A two-dimensional donor in a disc with a magnetic field and a flux line: local-energy bounds

In effective atomic units, H = ½(−i∇ + A)² − 1/r acts in the 2D continuum region r < 6, with ψ = 0 at r = 6. The vector potential A_φ = 0.125r + (1/3)/r describes a uniform field B = 0.25 and a line of 1/3 flux quanta at the centre. States go as e^(imφ). The wave function is regular at r = 0. Bound E, the lowest level with m = −2, from both sides. Levels are counted within that sector.

Bounds, including intermediate ones, are rounded outwards (lower ones down, upper ones up). Gaps and shortfalls come from the printed numbers.

Here ½(m/r + A_φ)² = (25/18)/r² − 5/24 + 0.0078125r², so the kinetic energy has angular momentum 5/3. The terms −5/24 + 0.0078125r² are at least −5/24. Removing the wall at r = 6 lowers every level, to the Coulomb level n = 5/3 + 1/2 = 13/6, so E ≥ −1²/(2·(13/6)²) − 5/24 ≥ −0.3149. A share 0.59 of the kinetic energy holds −1/r above its level n = 13/6, −(18/169)/0.59. The other 0.41 sees the empty cavity, whose lowest level exceeds 0.308, so E ≥ 0.41·0.308 − (18/169)/0.59 − 5/24 ≥ −0.2626. The tangent 1/r ≤ (319/288)/r² + 72/319 turns the empty cavity's Bessel order 5/3 into 3/4. That function's first positive zero exceeds 3.491, so E ≥ 3.491²/72 − 72/319 − 5/24 ≥ −0.2648.

Put r = 6x and write the radial function as r^(5/3) f(x). On 0 < x < 1,
  Hf = [−12x f″ − 52f′ − (144 + 180x − 243x³)f]/(864x).
The boundary condition is f(1) = 0. If f > 0 inside, E lies between the extremes of the local energy e = Hf/f (Barta). For e to stay finite, f needs f′(0) = −(36/13)f(0) (the cusp) and f″(1) = −(13/3)f′(1).

For f = a₀ + a₁x + a₂x² + a₃x³ that means 36a₀ + 13a₁ = 0, a₀ + a₁ + a₂ + a₃ = 0 and 13a₁ + 32a₂ + 57a₃ = 0, so f = 325 − 900x + 843x² − 268x³ = (1 − x)(325 − 575x + 268x²). Then e = (−12268 + 21636x + 10245x² − 46575x³ + 21708x⁴)/(93600 − 165600x + 77184x²), which is least at x = 1 and greatest near x = 0.45, so −1.014 ≤ E ≤ −0.109.

Degree 4 allows:
  f = (1 − x)(169 − 299x + 184x² − 36x³) = 169 − 468x + 483x² − 220x³ + 36x⁴,
  f′ = −468 + 966x − 660x² + 144x³,
  f″ = 966 − 1320x + 432x²,
  864x·Hf = −24852x + 64848x² − 26865x³ − 79308x⁴ + 110889x⁵ − 53460x⁶ + 8748x⁷,
  e = (−8284 + 13332x + 4377x² − 22059x³ + 14904x⁴ − 2916x⁵)/(48672 − 86112x + 52992x² − 10368x³).
Expand both polynomials in x^j(1 − x)^(5 − j):
j | numerator | denominator | ratio
0 | −8284 | 48672 | −0.1702
1 | −28088 | 157248 | −0.1786
2 | −25135 | 195264 | −0.1287
3 | −11776 | 118656 | −0.0992
4 | −4175 | 37152 | −0.1124
5 | −646 | 5184 | −0.1246
The denominators are positive, so f has no other zero and e is a weighted mean of the ratios. Rows 1 and 3, rounded outwards, prove −0.1787 ≤ E ≤ −0.0992. Subdivision sharpens that to −0.1711 ≤ E ≤ −0.1145, with e least near x = 0.06.

Degree 9 does better:
  f = (1 − x)(637 − 1127x + 558x² − 48x³ + 403x⁴ − 675x⁵ + 401x⁶ − 94x⁷ + 5x⁸) = 637 − 1764x + 1685x² − 606x³ + 451x⁴ − 1078x⁵ + 1076x⁶ − 495x⁷ + 99x⁸ − 5x⁹,
  f′ = −1764 + 3370x − 1818x² + 1804x³ − 5390x⁴ + 6456x⁵ − 3465x⁶ + 792x⁷ − 45x⁸,
  f″ = 3370 − 3636x + 5412x² − 21560x³ + 32280x⁴ − 20790x⁵ + 5544x⁶ − 360x⁷,
  864x·Hf = −76324x + 213048x² − 219997x³ + 154484x⁴ − 239565x⁵ + 321498x⁶ − 120519x⁷ − 180450x⁸ + 244368x⁹ − 119385x¹⁰ + 24057x¹¹ − 1215x¹²,
  e = (−76324 + 136724x − 83273x² + 71211x³ − 168354x⁴ + 153144x⁵ + 32625x⁶ − 147825x⁷ + 96543x⁸ − 22842x⁹ + 1215x¹⁰)/(550368 − 973728x + 482112x² − 41472x³ + 348192x⁴ − 583200x⁵ + 346464x⁶ − 81216x⁷ + 4320x⁸).
Expand both polynomials in x^j(1 − x)^(10 − j):
j | numerator | denominator | ratio
0 | −76324 | 550368 | −0.138678
1 | −626516 | 4529952 | −0.138305
2 | −2287337 | 16485120 | −0.138752
3 | −4831789 | 34805376 | −0.138823
4 | −6544745 | 47341152 | −0.138246
5 | −6031261 | 43636320 | −0.138217
6 | −3864506 | 27837216 | −0.138825
7 | −1697932 | 12234240 | −0.138785
8 | −493781 | 3570912 | −0.138279
9 | −87566 | 630720 | −0.138835
10 | −7156 | 51840 | −0.138040
Rows 9 and 10 prove −0.138835 ≤ E ≤ −0.138040.

The next level in the sector is Δ ≈ 0.516 higher. Polynomials fitted to flatten e about a numerical solution's energy, checked exactly, give:
degree | lower | upper | gap/Δ | seconds
5 | −0.148 | −0.130 | 0.035 | 0.008
7 | −0.1395 | −0.1377 | 0.0035 | 0.01
9 | −0.138570 | −0.138518 | 1.0e-4 | 0.01
11 | −0.1385439 | −0.1385422 | 3.3e-6 | 0.02
14 | −0.1385430403 | −0.1385430366 | 7.2e-9 | 0.03

At E ≈ −0.13854 the eigenfunction's series begins 1 − 2.77x + 2.64x² − 0.938x³ + 0.621x⁴ − 1.41x⁵, and f/637 begins 1 − 2.77x + 2.65x² − 0.951x³ + 0.708x⁴ − 1.69x⁵. The printed f of degree 9 has ⟨r⟩ ≈ 3.036, against 3.036 for the eigenfunction (both uncertified). Its bounds are 0.0015 Δ apart, while its mean energy agrees with E to 1e-8 Δ. The comparison bounds fall short of the best upper bound by 0.34 Δ (free atom), 0.24 Δ (shared kinetic energy) and 0.24 Δ (inverse-square tangent).

The sector's lowest level of H + g/r is concave in g, with slope ⟨1/r⟩. Local-energy bounds put it above −0.10146 at g = 0.1, above −0.17643 at g = −0.1 and below −0.13854 at g = 0. The two chords give 0.3708 ≤ ⟨1/r⟩ ≤ 0.3789.